Checking a proposed bound for nine Pauli strings on five qubits

Each site has a spin ½ with Pauli matrices X, Y, Z, and a string is a product of these. A bound on the lowest eigenvalue E₀ is claimed by adding the numbered lines. Is the proof sound, and is the claim true?
  (a) H = 3Z₃ − Z₅ − 3Z₁Z₃ + Y₂Z₄ + 2Z₃X₅ − Z₄X₅ − X₁Y₂Z₅ + 2Y₁Y₃Y₅ + 3X₂Y₃X₅
    (1) 3Z₃ + 3X₂Y₃X₅ + 2Y₁Y₃Y₅ ≥ −√22, as these anticommute
    (2) −3Z₁Z₃ − X₁Y₂Z₅ ≥ −√10, as these anticommute
    (3) Y₂Z₄ ≥ −1
    (4) 2Z₃X₅ − Z₅ ≥ −√5, as these anticommute
    (5) −Z₄X₅ ≥ −1
    Claim: E₀ ≥ −2 − √5 − √10 − √22
  (b) H = Z₃ − Z₅ − Z₁Z₃ + Y₂Z₄ + Z₃X₅ + Z₄X₅ + X₁Y₂Z₅ − Y₁Y₃Y₅ − X₂Y₃X₅
    (1) Z₃ ≥ −1
    (2) −Z₁Z₃ − X₂Y₃X₅ ≥ −√2, as these anticommute
    (3) Y₂Z₄ ≥ −1
    (4) X₁Y₂Z₅ ≥ −1
    (5) Z₄X₅ − Z₅ − Y₁Y₃Y₅ ≥ −√3, as these anticommute
    Claim: E₀ ≥ −3 − √2 − √3
  (c) H = Z₃ + 2Z₅ + 2Z₁Z₃ − 3Y₂Z₄ + 2Z₃X₅ + 3Z₄X₅ − 3X₁Y₂Z₅ + 3Y₁Y₃Y₅ − X₂Y₃X₅
    (1) Z₃ ≥ −1
    (2) 2Z₁Z₃ ≥ −2
    (3) −3Y₂Z₄ − X₂Y₃X₅ ≥ −√10, as these anticommute
    (4) 2Z₃X₅ − 3X₁Y₂Z₅ ≥ −√13, as these anticommute
    (5) 3Z₄X₅ + 2Z₅ + 3Y₁Y₃Y₅ ≥ −√22, as these anticommute
    Claim: E₀ ≥ −3 − √10 − √13 − √22

Proved bounds are rounded outwards (lower ones down, upper ones up). Percentages come from the rounded numbers as printed.

(a) Line by line:
(1) (3Z₃ + 3X₂Y₃X₅ + 2Y₁Y₃Y₅)² = 22, so the minimum is −√22.
(2) (−3Z₁Z₃ − X₁Y₂Z₅)² = 10, so the minimum is −√10.
(3) (Y₂Z₄)² = 1, so the minimum is −1.
(4) (2Z₃X₅ − Z₅)² = 5, so the minimum is −√5.
(5) (−Z₄X₅)² = 1, so the minimum is −1.
The left sides add up to H. So the proof is sound, and E₀ ≥ −2 − √5 − √10 − √22 ≥ −12.0888.

For an upper bound, start from the state with Z₁ = Y₂ = Z₃ = −1, Z₄ = X₅ = 1. With c = cos θ and s = sin θ, U = exp(iθG/2) has U†PU = cP + i·sPG if P anticommutes with G. Apply U in turn for
  G = X₂X₃, c₁ = 24/25, s₁ = 7/25
  G = Y₁X₃Y₅, c₂ = 15/17, s₂ = 8/17
  G = Z₃Y₅, c₃ = 24/25, s₃ = −7/25
Only products of the fixed strings have nonzero means in the starting state, so ⟨Z₃⟩ = −c₁c₂ = −72/85, ⟨Z₅⟩ = −c₁s₃ = 168/625, ⟨Z₁Z₃⟩ = c₁ = 24/25, ⟨Y₂Z₄⟩ = −c₁ = −24/25, ⟨Z₃X₅⟩ = −c₁c₃ = −576/625, ⟨Z₄X₅⟩ = c₂c₃ = 72/85, ⟨X₁Y₂Z₅⟩ = 0, ⟨Y₁Y₃Y₅⟩ = −c₁s₂c₃ = −4608/10625, ⟨X₂Y₃X₅⟩ = −s₁ = −7/25. This gives ⟨H⟩ = 3·(−72/85) − 168/625 − 3·(24/25) − 24/25 + 2·(−576/625) − 72/85 + 2·(−4608/10625) + 3·(−7/25) ≤ −11.0476.

Hence −12.0888 ≤ E₀ ≤ −11.0476, a gap of 9.4% of the trial energy's depth below the spectrum's mean (at 0). Numerically (uncertified) E₀ ≈ −11.1669, so the lower bound has 89% of the slack.

(b) Line by line:
(1) (Z₃)² = 1, so the minimum is −1.
(2) (−Z₁Z₃ − X₂Y₃X₅)² = 2, so the minimum is −√2.
(3) (Y₂Z₄)² = 1, so the minimum is −1.
(4) (X₁Y₂Z₅)² = 1, so the minimum is −1.
(5) (Z₄X₅ − Z₅ − Y₁Y₃Y₅)² = 3, so the minimum is −√3.
The left sides add up to H − (Z₃X₅), not to H. With the missing term bounded by its size, the argument proves only E₀ ≥ −1 − √2 − 1 − 1 − √3 − 1 = −4 − √2 − √3 ≥ −7.1463, against the claimed −3 − √2 − √3 ≈ −6.1463.

For an upper bound, take these blocks side by side (unnormalized, with Z = 1 on ↑):
  i|↑↑↑⟩ − i|↑↑↓⟩ − 2|↑↓↑⟩ + 7|↓↓↑⟩ + 4|↓↓↓⟩ on sites 1, 3 and 5, with ⟨Z₃⟩ = −67/71, ⟨X₅⟩ = 54/71, ⟨Z₅⟩ = 37/71, ⟨X₁Z₅⟩ = −28/71, ⟨Z₁Z₃⟩ = 63/71, ⟨Y₃X₅⟩ = −4/71, ⟨Z₃X₅⟩ = −58/71, ⟨Y₁Y₃Y₅⟩ = 22/71
  |↑↓⟩ + i|↓↓⟩ on sites 2 and 4, with ⟨X₂⟩ = 0, ⟨Y₂⟩ = 1, ⟨Z₄⟩ = ⟨Y₂Z₄⟩ = −1
A term's mean is the product of its parts' means in the blocks. This gives ⟨H⟩ = −67/71 − 37/71 − 63/71 − 1 − 58/71 + (−1)·(54/71) − 28/71 − 22/71 = −400/71 ≤ −5.6338. That does not contradict the claim.

On any set of mutually anticommuting strings P, Σ⟨P⟩² ≤ 1, because the operator Σ⟨P⟩P has the mean Σ⟨P⟩² and squares to that same number. These inequalities can be added with weights. The weighted sets
  4 × {Y₂Z₄, X₂Y₃X₅}
  3 × {Z₅, Z₃X₅, X₂Y₃X₅}
  5 × {Z₁Z₃, X₁Y₂Z₅}
  2 × {Z₃X₅, X₁Y₂Z₅}
  5 × {Z₃, Y₁Y₃Y₅, X₂Y₃X₅}
  5 × {Z₅, Z₄X₅, Y₁Y₃Y₅}
add up to 5⟨Z₃⟩² + 8⟨Z₅⟩² + 5⟨Z₁Z₃⟩² + 4⟨Y₂Z₄⟩² + 5⟨Z₃X₅⟩² + 5⟨Z₄X₅⟩² + 7⟨X₁Y₂Z₅⟩² + 10⟨Y₁Y₃Y₅⟩² + 12⟨X₂Y₃X₅⟩² ≤ 24. By Cauchy–Schwarz, with each squared coupling divided by its coefficient in that sum,
  ⟨H⟩² ≤ 24·(1/5 + 1/8 + 1/5 + 1/4 + 1/5 + 1/5 + 1/7 + 1/10 + 1/12) = 1261/35,
so E₀ ≥ −6.0024. The claim is true, though its proof was not sound.

Hence −6.0024 ≤ E₀ ≤ −5.6338, a gap of 6.5% of the trial energy's depth below the spectrum's mean (at 0). Numerically E₀ ≈ −5.7766, so the lower bound has 61% of the slack.

(c) Line by line:
(1) (Z₃)² = 1, so the minimum is −1.
(2) (2Z₁Z₃)² = 4, so the minimum is −2.
(3) (−3Y₂Z₄ − X₂Y₃X₅)² = 10, so the minimum is −√10.
(4) (2Z₃X₅ − 3X₁Y₂Z₅)² = 13, so the minimum is −√13.
(5) (3Z₄X₅ + 2Z₅ + 3Y₁Y₃Y₅)² = 22, so the minimum is −√22.
The left sides add up to H. So the proof is sound, and E₀ ≥ −3 − √10 − √13 − √22 ≥ −14.4583.

For an upper bound, take these blocks side by side:
  −i|↑↑↑⟩ − i|↑↑↓⟩ + 4|↑↓↑⟩ + 6|↑↓↓⟩ + 2i|↓↑↑⟩ − 2i|↓↑↓⟩ + 2|↓↓↓⟩ on sites 1, 3 and 5, with ⟨Z₃⟩ = −23/33, ⟨X₅⟩ = 7/11, ⟨Z₅⟩ = −4/11, ⟨X₁Z₅⟩ = −16/33, ⟨Z₁Z₃⟩ = ⟨Z₃X₅⟩ = −9/11, ⟨Y₃X₅⟩ = 2/11, ⟨Y₁Y₃Y₅⟩ = −2/3
  |↑↓⟩ − i|↓↓⟩ on sites 2 and 4, with ⟨X₂⟩ = 0, ⟨Y₂⟩ = ⟨Z₄⟩ = −1, ⟨Y₂Z₄⟩ = 1
This gives ⟨H⟩ = −23/33 + 2·(−4/11) + 2·(−9/11) − 3 + 2·(−9/11) + 3·(−1)·(7/11) − 3·(−16/33)·(−1) + 3·(−2/3) = −431/33 ≤ −13.0606.

Hence −14.4583 ≤ E₀ ≤ −13.0606, a gap of 11% of the trial energy's depth below the spectrum's mean (at 0). Numerically E₀ ≈ −13.1939, so the lower bound has 90% of the slack.